A quantum dot of 13 unit cubes in three layers

Layer 1:
· A B
C D E
F · ·

Layer 2:
G H ·
I J K
L · ·

Layer 3:
· · ·
· · ·
M · ·

Layers are stacked along z, with x to the right and y up the page. Bound the lowest eigenvalue λ of the continuum −∇² in the union of A to M, with ψ = 0 on its surface. Which shared faces matter most to the lower bound?

Bounds are rounded outwards (lower ones down, upper ones up). Gaps and losses come from the printed bounds.

Enlarging the dot lowers λ, so the enclosing 3×3×3 box gives λ ≥ π²(1/9 + 1/9 + 1/9) ≥ 3.289. The ball of the same volume 13, with a radius just under 1.4587, lies lower too (Faber–Krahn), so λ ≥ π²/1.4587² ≥ 4.638. Along a wall-to-wall chord of length ℓ, the kinetic energy is at least π²/ℓ² per unit probability. Summed over the axis-parallel chords through a point, 1/ℓ² is 1/9 + 1/9 + 1/4 = 17/36 in I; 1/9 + 1/4 + 1/4 = 11/18 in C, D, E and J; 1/4 + 1/4 + 1/4 = 3/4 in A and H; 1/9 + 1/9 + 1 = 11/9 in L; 1/9 + 1/4 + 1 = 49/36 in F, G and K; 1/4 + 1/4 + 1 = 3/2 in B; and no less in M. So λ ≥ 17π²/36 ≥ 4.660.

A plane section, which costs at least its own lowest level (certified separately), can replace two of the chords. Each cube then pays for its section and for the chord normal to it.

normal | sections and their lower bounds | a cheapest cube | λ ≥
x | CFGILM 4.47; ADHJ 4.93; BEK 9.58 | C: 4.47 + π²/9 | 5.56
y | CDEIJK 3.56; ABGH 8.58; FLM 10.96 | I: 3.56 + π²/9 | 4.65
z | GHIJKL 4.47; ABCDEF 4.66; M 19.73 | L: 4.47 + π²/9 | 5.56

The inscribed 3×1×2 box CDEIJK gives λ ≤ 49π²/36 ≤ 13.44. A better trial state mixes the normalized ground states of four boxes, each extended by zero: u₁ on CDEIJK (3×1×2, level 13.44), u₂ on ABDE (2×2×1, level 14.81), u₃ on ADHJ (1×2×2, level 14.81) and u₄ on GHIJ (2×2×1, level 14.81). Where they overlap, (∫uᵢuⱼ, ∫∇uᵢ·∇uⱼ) is (0.291, 1.77) for u₁u₂ and u₁u₄; (0.429, 2.60) for u₁u₃; (0.360, 2.67) for u₂u₃ and u₃u₄. These are rounded to the safe side, and ψ = 10u₁ + 5u₂ + 7u₃ + 5u₄ has ∫ψ² ≥ 367.66 and ∫|∇ψ|² ≤ 3901.99, so λ ≤ 10.62.

Hersch's method gives each shared face its own number p, and adds p∫ψ² over that face to the energy on one side and −p∫ψ² on the other, which changes nothing in total. Each cube then separates into intervals with these Robin coefficients at their ends (∞ at walls), and λ is at least the lowest cube's level. The table gives each interval's two coefficients and its ground state, with rounded constants and coordinates measured within the cube, and adds up the exact levels, each rounded down.

cube | x ends: ground state | y | z | level ≥
A | (∞, 1.7): sin(2.22x) | (−0.8, ∞): sin(0.759(1−y)) | (∞, −0.1): sin(1.50z) | 4.94 + 0.57 + 2.26 = 7.77
B | (−1.7, ∞): sinh(1.55(1−x)) | (−0.8, ∞): sin(0.759(1−y)) | (∞, ∞): sin(πz) | −2.42 + 0.57 + 9.86 = 8.01
C | (∞, −0.6): sin(1.05x) | (2.2, ∞): sin(2.33(1−y)) | (∞, −0.5): sin(1.17z) | 1.10 + 5.41 + 1.35 = 7.86
D | (0.6, 1): cos(1.18x − 0.47) | (∞, 0.8): sin(1.96y) | (∞, 0): sin(πz/2) | 1.38 + 3.83 + 2.46 = 7.67
E | (−1, ∞): (1−x) | (∞, 0.8): sin(1.96y) | (∞, 0.9): sin(1.99z) | 3.83 + 3.97 = 7.80
F | (∞, ∞): sin(πx) | (∞, −2.2): sinh(2.14y) | (∞, 0.2): sin(1.69z) | 9.86 − 4.58 + 2.85 = 8.13
G | (∞, −1.5): sinh(1.29x) | (−1.1, ∞): sinh(0.553(1−y)) | (∞, ∞): sin(πz) | −1.66 − 0.31 + 9.86 = 7.89
H | (1.5, ∞): sin(2.17(1−x)) | (−0.9, ∞): sin(0.542(1−y)) | (0.1, ∞): sin(1.63(1−z)) | 4.72 + 0.29 + 2.66 = 7.67
I | (∞, −0.2): sin(1.43x) | (1.9, 1.1): cos(1.52y − 0.90) | (0.5, ∞): sin(1.84(1−z)) | 2.05 + 2.31 + 3.37 = 7.73
J | (0.2, 1.7): cos(1.15x − 0.17) | (∞, 0.9): sin(1.99y) | (0, ∞): cos(πz/2) | 1.31 + 3.97 + 2.46 = 7.74
K | (−1.7, ∞): sinh(1.55(1−x)) | (∞, ∞): sin(πy) | (−0.9, ∞): sin(0.542(1−z)) | −2.42 + 9.86 + 0.29 = 7.73
L | (∞, ∞): sin(πx) | (∞, −1.9): sinh(1.80y) | (−0.2, 3.4): sin(1.08(1−z) + 0.31) | 9.86 − 3.24 + 1.16 = 7.78
M | (∞, ∞): sin(πx) | (∞, ∞): sin(πy) | (−3.4, ∞): sinh(3.39(1−z)) | 9.86 + 9.86 − 11.51 = 8.21

Hence λ ≥ 7.67, set by D and H, which beats the planes' 5.56. Subdividing tightens this. Each row below uses the optimal p on its grid for the lower bound, and Rayleigh–Ritz with piecewise triquadratic functions for the upper one. Graded parts grow as 1:3:5 from both ends.

parts per side | numbers p | functions | lower | upper | gap/upper | time
1 | 18 | 37 | 7.76 | 9.23 | 16% | 10 ms
2 equal | 228 | 531 | 8.17 | 9.01 | 9.3% | 50 ms
4 equal | 2160 | 5383 | 8.50 | 8.92 | 4.7% | 0.5 s
4 graded | 2160 | 5383 | 8.60 | 8.89 | 3.3% | 0.6 s
6 graded | 7668 | 19547 | 8.72 | 8.87 | 1.7% | 5.1 s

The undivided cubes give 7.769 with optimal p. Here one face at a time is held at p = 0, a plain Neumann cut, and the others are re-optimized.

face | size of its best p | λ ≥ | loss
C–F | 2.29 | 7.485 | 0.284
A–B | 1.80 | 7.486 | 0.283
G–H | 1.56 | 7.522 | 0.247
A–D | 0.88 | 7.527 | 0.242
H–J | 0.85 | 7.536 | 0.233
J–K | 1.69 | 7.542 | 0.227
I–L | 1.90 | 7.574 | 0.195
D–E | 0.99 | 7.631 | 0.138
G–I | 1.07 | 7.664 | 0.105
C–D | 0.60 | 7.692 | 0.077
C–I | 0.58 | 7.697 | 0.072
E–K | 0.91 | 7.720 | 0.049
B–E | 0.75 | 7.734 | 0.035
L–M | 3.47 | 7.747 | 0.022

No other face costs more than the last row. The largest p, 3.47 at L–M, isn't the most needed: its two cubes hold 0.8% of the best trial state, and those of C–F hold 6.9%.